Order of two Bloch levels at k = (1, 0, 0) in a base-centred orthorhombic lattice with space group Cmc2₁

A particle in the infinite continuum has H = −∇² + V, with

V = −0.6 C₁ + 0.4 C₂ − 0.4 C₃
C₁ = cos x cos y
C₂ = sin 2y sin z
C₃ = sin 2z

The coordinates are the phases bᵢ·r of the conventional cell's reciprocal basis, so ∇² = ∂x² + 1.5∂y² + 2∂z², with energies in units of ħ²b₁²/2m. Reciprocal vectors G = (h, j, l) have integer entries with h + j even, and |G|² = h² + 1.5j² + 2l².

At Bloch vector k = (1, 0, 0), sector A is even under (x, y, z) → (x, −y, z + π), and odd under (−x, y, z). Sector B is even under (−x, −y, z + π) and (−x, y, z). Bound their lowest levels, E_A and E_B, and Δ = E_B − E_A.

Bounds and percentage ranges are rounded outwards (lower limits down, upper ones up). Percentages and bounds on Δ come from the printed numbers.

Term by term V ≥ −(0.6×1 + 0.4×1 + 0.4×1) = −1.4, and subdividing the cell proves V ≥ v = −1.19.

Sector A has symmetrized waves of kinetic energy 1, 5.5, 7, …, of which ten are needed.

function | kinetic energy t | mean square
f₁ = sin x | 1 | 1/2
f₂ = sin 2x cos y | 5.5 | 1/4
f₃ = sin x cos 2y | 7 | 1/4
f₄ = sin 2x sin y sin z | 7.5 | 1/8
f₅ = sin 3x | 9 | 1/2
f₆ = sin x sin 2y sin z | 9 | 1/8
f₇ = sin x sin 2z | 9 | 1/4
f₈ = sin 2x cos y sin 2z | 13.5 | 1/8
f₉ = sin 3x cos 2y | 15 | 1/4
f₁₀ = sin 2x sin 3y sin z | 19.5 | 1/8

C₁f₁ = (1/2) f₂
C₂f₁ = f₆
C₃f₁ = f₇
Vf₁ = −0.3 f₂ + 0.4 f₆ − 0.4 f₇
C₁f₂ = (1/4) f₁ + (1/4) f₃ + (1/4) f₅ + (1/4) f₉
C₂f₂ = (1/2) f₄ + (1/2) f₁₀
C₃f₂ = f₈
Vf₂ = −0.15 f₁ − 0.15 f₃ + 0.2 f₄ − 0.15 f₅ − 0.4 f₈ − 0.15 f₉ + 0.2 f₁₀

So f₁ has energy θ = 1, and squared couplings (after normalization) w₂ = 0.3²/2 = 0.045, w₆ = 0.4²/4 = 0.04 and w₇ = 0.4²/2 = 0.08. Orthogonal to f₁ and f₂, H ≥ t + v ≥ 7 − 1.19 = 5.81. So E = 0.9724 is a lower bound if the Schur complement of H − E on f₁ and f₂ is nonnegative. Each other function lowers that by at most the product of its couplings over t + v − E, which leaves 1/2 × [[a, b], [b, c]], with
a = 0.0276 − 0.12/6.8376 ≥ 0.01004
c = 2.2638 − 0.01125/4.8376 − 0.01/5.3376 − 0.0225/6.8376 − 0.04/11.3376 − 0.01125/12.8376 − 0.01/17.3376 ≥ 2.25132
b = −0.15
As a > 0 and ac ≥ b², E_A ≥ 0.9724. From above, f₁ + u f₂ has energy (1 − 0.3 u + 2.75 u²)/(1 + 0.5 u²), and u = 0.067 gives E_A ≤ 0.9901.

Sector B starts at t = 1, 1.5, 3.5, …, of which nine are needed.

function | t | mean square
g₁ = cos x | 1 | 1/2
g₂ = cos y | 1.5 | 1/2
g₃ = sin y sin z | 3.5 | 1/4
g₄ = cos 2x cos y | 5.5 | 1/4
g₅ = cos x cos 2y | 7 | 1/4
g₆ = cos x sin 2y sin z | 9 | 1/8
g₇ = cos x sin 2z | 9 | 1/4
g₈ = cos y sin 2z | 9.5 | 1/4
g₉ = sin 3y sin z | 15.5 | 1/4

C₁g₁ = (1/2) g₂ + (1/2) g₄
C₂g₁ = g₆
C₃g₁ = g₇
Vg₁ = −0.3 g₂ − 0.3 g₄ + 0.4 g₆ − 0.4 g₇
C₁g₂ = (1/2) g₁ + (1/2) g₅
C₂g₂ = (1/2) g₃ + (1/2) g₉
C₃g₂ = g₈
Vg₂ = −0.3 g₁ + 0.2 g₃ − 0.3 g₅ − 0.4 g₈ + 0.2 g₉

Here θ = 1, and w₂ = 0.3² = 0.09, w₄ = 0.3²/2 = 0.045, w₆ = 0.4²/4 = 0.04 and w₇ = 0.4²/2 = 0.08. Keeping g₁ and g₂, with E = 0.828 below 3.5 − 1.19:
a = 0.172 − 0.045/3.482 − 0.12/6.982 ≥ 0.1418
c = 0.672 − 0.02/1.482 − 0.045/4.982 − 0.08/7.482 − 0.02/13.482 ≥ 0.6372
b = −0.3
As a > 0 and ac ≥ b², E_B ≥ 0.828. From above, g₁ + u g₂ has energy (1 − 0.6 u + 1.5 u²)/(1 + u²), and u = 0.47 gives E_B ≤ 0.860.

So far −0.1621 ≤ Δ ≤ −0.1124, which already puts B lower. Now let P project on a sector's n functions of least kinetic energy, listed above or not. Ritz's upper bound ignores the rest. Schur's lower bound keeps the couplings to them, but lowers V to −1.19 among them. Aronszajn's lowers W = V + 1.19 ≥ 0 to WP(PWP)⁻¹PW, and also bounds the second level, which Temple's inequality needs.

sector | n | Ritz (upper) | Schur | Aronszajn | Temple | (upper − best lower)/splitting | time
A | 1 | 1.000 | 0.968 | 0.969 | 0.950 | 22% | 4 ms
A | 3 | 0.991 | 0.972 | 0.972 | 0.963 | 13% | 4 ms
A | 10 | 0.975051 | 0.974995 | 0.974996 | 0.974881 | 0.039% | 5 ms
A | 25 | 0.9750068 | 0.9749999 | 0.9750000 | 0.9749691 | 0.0048% | 6 ms
A | 56 | 0.97500030 | 0.97500028 | 0.97500028 | 0.97500022 | 1.4×10⁻⁵% | 12 ms
B | 1 | 1.00 | 0.19 | 0.26 | −1.84 | 525% | 4 ms
B | 4 | 0.859 | 0.829 | 0.830 | 0.640 | 21% | 4 ms
B | 13 | 0.8364 | 0.8337 | 0.8338 | 0.8089 | 1.8% | 5 ms
B | 29 | 0.834145 | 0.834129 | 0.834129 | 0.833758 | 0.011% | 7 ms
B | 68 | 0.83413086 | 0.83413053 | 0.83413053 | 0.83411757 | 0.00023% | 14 ms

Hence −0.14086977 ≤ Δ ≤ −0.14086942, and B is lower. Among all the levels at this k (uncertified), E_A is band 2 and E_B is band 1.

First-order perturbation theory gives Δ = 0, missing the splitting. Second order gives 1 − 0.045/4.5 − 0.12/8 ≈ 0.975000 for A, which is provably too low, by 0.00019% to 0.00022% of |Δ|. For B it gives 1 − 0.09/0.5 − 0.045/4.5 − 0.12/8 ≈ 0.795000, which is provably too low, by about 28% of |Δ|.

Against E_B ≈ 0.834131, at n = 13 the Ritz value, 0.836386, is 0.002255 too high and the Schur bound, 0.833796, is 0.000335 too low. The omitted part of the state has mean kinetic energy 10 and mean potential −0.03 (uncertified), where the bound assumes −1.19. Giving every omitted function the least of their kinetic energies, 9.5, makes the Schur bound 0.833501, which multiplies its error by 1.9. Using the floor −1.4 instead makes the Schur bound 0.833725, which multiplies its error by 1.2.